Band gap of a local-pseudopotential model of InAs in the zincblende structure

The lattice is face-centred cubic (F4̄3m), with a = 6.04 Å. In conventional axes, a primitive cell has In at (0, 0, 0), and As at (1/4, 1/4, 1/4). Reciprocal vectors G = (h, j, l) have integer entries that are all even or all odd, and a position τ has phase G·τ = 2π(hτ₁ + jτ₂ + lτ₃).

In eV, an electron has H = 4.12 |k + G|² + V, where |G|² = h² + j² + l², with no spin–orbit coupling and no cutoff on G. V(G) is the mean of w exp(−iG·τ) over the two atoms' positions τ. The model's form factors w vanish except at these G and their images under symmetry:

G | G² | w of In | w of As
(1, 1, 1) | 3 | −1.9 | −4.08
(2, 0, 0) | 4 | −1.52 | −2.88
(2, 2, 0) | 8 | 0.5 | −0.5
(3, 1, 1) | 11 | 1.09 | 0.27

The lowest four bands Eₙ(k) are filled. Bound the gap Δ = min E₅(k) − max E₄(k) over the whole zone.

Bounds on V, |k| and the bands are rounded outwards (lower ones down, upper ones up), and scaled squared distances up. Unless stated otherwise, percentages and bounds on Δ come from the printed numbers.

Each species' structure factor gives the Fourier coefficients:

G | count | Σ exp(−iG·τ), In | Σ exp(−iG·τ), As | V(G)
(1, 1, 1) | 8 | 1 | i | −0.95 − 2.04i
(2, 0, 0) | 6 | 1 | −1 | 0.68
(2, 2, 0) | 12 | 1 | 1 | 0
(3, 1, 1) | 24 | 1 | −i | 0.545 − 0.135i

With their counts, the sizes add up to about 35.6, and subdividing the cell proves V ≥ −17.2. Symmetry and time reversal leave 1/48 of the zone, a polyhedron with corners Γ = (0, 0, 0), L = (1/2, 1/2, 1/2), X = (1, 0, 0), U = (1, 1/4, 1/4), K = (3/4, 3/4, 0) and W = (1, 1/2, 0). There |k| ≤ 1.119, so beyond a cutoff H ≥ d(G) = 4.12(|G| − 1.119)² − 17.2. Once every d exceeds 13, the Ritz matrix minus Σ V|G⟩⟨G|V/(d − 13) over omitted waves (Schur) is a lower matrix, whose levels below 13 eV are lower bounds. Where a coarse search puts the edges, the two matrices give:

waves | next G² | least d | E₄ at Γ | E₅ at Γ
27 | 11 | 3 | ≤ 7.67, no lower bound | ≤ 8.15, no lower bound
59 | 16 | 17 | [6.72, 7.18] | [7.07, 7.63]
137 | 27 | 51 | [7.101, 7.115] | [7.5703, 7.5783]
283 | 43 | 105 | [7.10947, 7.10960] | [7.57507, 7.57518]

With 283 waves, the main points of the zone have these levels.

k | levels for V = 0 | lower bands, roughly | E₄ | E₅
Γ | 0, 12.36 (×8) | −4.1, 7.1, 7.1 | [7.10, 7.11] | [7.57, 7.58]
L | 3.09 (×2), 11.33 (×6) | −3.2, 2.3, 6.4 | [6.41, 6.42] | [8.64, 8.65]
X | 4.12 (×2), 8.24 (×4) | −2.9, 2.2, 5.4 | [5.36, 5.37] | [9.16, 9.17]
W | 5.15 (×4), 13.39 (×4) | −2.9, 2.4, 4.7 | [4.94, 4.95] | [11.90, 11.91]
U | 4.64 (×3), 8.76 (×2) | −2.9, 2.4, 4.5 | [5.66, 5.67] | [9.69, 9.70]

In between, H(k) − 4.12|k|² is affine in k. So on a tetrahedron, the top Ritz value in the centre's four valence states is convex, and its corner values bound E₄ from above. For E₅, add to the lower matrix a large multiple of the projector on the centre's four lowest states. That has rank four, so the least eigenvalue μ is still at most E₅. For any point c, μ − 4.12|k − c|² is concave in k, so its least value at the corners bounds the whole cell. With rounded entries, twelve tetrahedra give E₅ ≥ 7.33:

corners (worst 6 cells) | μ there | c | 4.12 × squared distance to c | least difference
Γ, (1/2, 0, 0), (1/2, 1/8, 1/8), (1/2, 1/4, 0) | 7.33, 9.71, 9.98, 10.30 | Γ | 0, 1.03, 1.16, 1.29 | 7.33
Γ, (1/4, 1/4, 1/4), (1/2, 1/8, 1/8), (1/2, 1/4, 0) | 7.34, 8.60, 9.98, 10.36 | Γ | 0, 0.78, 1.16, 1.29 | 7.34
Γ, (1/4, 1/4, 1/4), (3/8, 3/8, 0), (1/2, 1/4, 0) | 7.35, 8.65, 10.06, 10.41 | Γ | 0, 0.78, 1.16, 1.29 | 7.35
(1/2, 1/4, 0), L, U, W | 10.39, 7.86, 9.27, 11.42 | (0.52, 0.49, 0.49) | 1.23, 0.01, 1.43, 1.94 | 7.84
(1/2, 1/4, 0), L, K, W | 10.30, 7.87, 9.33, 11.43 | (0.51, 0.51, 0.49) | 1.27, 0.01, 1.47, 1.98 | 7.86
(1/2, 1/8, 1/8), L, U, (1/2, 1/4, 0) | 9.98, 7.96, 9.35, 10.29 | (0.53, 0.49, 0.49) | 1.11, 0.01, 1.39, 1.24 | 7.95

Conversely, E₄ ≥ 7.10947 at Γ and E₅ ≤ 7.57518 there too, so Δ ≤ 0.46571. The slack is the distance to that, as a share of its size. Now bisect the worst cell repeatedly, each half keeping its parent's bound if that is better. Here the corner values and distances aren't rounded.

tetrahedra | max E₄ ≤ | min E₅ ≥ | Δ ≥ | slack | time
3 + 3 | 10.38 | 6.80 | −3.58 | 869% | 0.5 s
12 + 12 | 8.26 | 7.33 | −0.93 | 300% | 2.4 s
50 + 50 | 7.27 | 7.52 | 0.25 | 46% | 10 s
200 + 200 | 7.1175 | 7.5750 | 0.4575 | 1.8% | 51 s
600 + 200 | 7.11003 | 7.57507 | 0.46504 | 0.14% | 63 s

So 0.46504 ≤ Δ ≤ 0.46571 eV in this model. Before rounding, the cutoff's uncertainty in the two levels behind the upper bound makes up 34% of this interval. Discarding the cells whose bounds rule them out puts the maximum within 0.22 of Γ and the minimum within 0.0022 of Γ, up to symmetry. The direct gap at Γ is at most 7.57518 − 7.10947 = 0.46571, and so within 0.00067 of Δ.

Measured from E₄ at Γ, band 5 at three of these points depends on the form factors as follows.

w set to 0 at | Γ | L | X
no shell | [0.46, 0.48] | [1.53, 1.55] | [2.05, 2.07]
G² = 3 | [0.00, 0.01] | [−0.88, −0.87] | [−3.49, −3.48]
G² = 4 | [0.25, 0.26] | [0.65, 0.66] | [0.97, 0.98]
G² = 11 | [0.00, 0.01] | [0.25, 0.26] | [1.23, 1.24]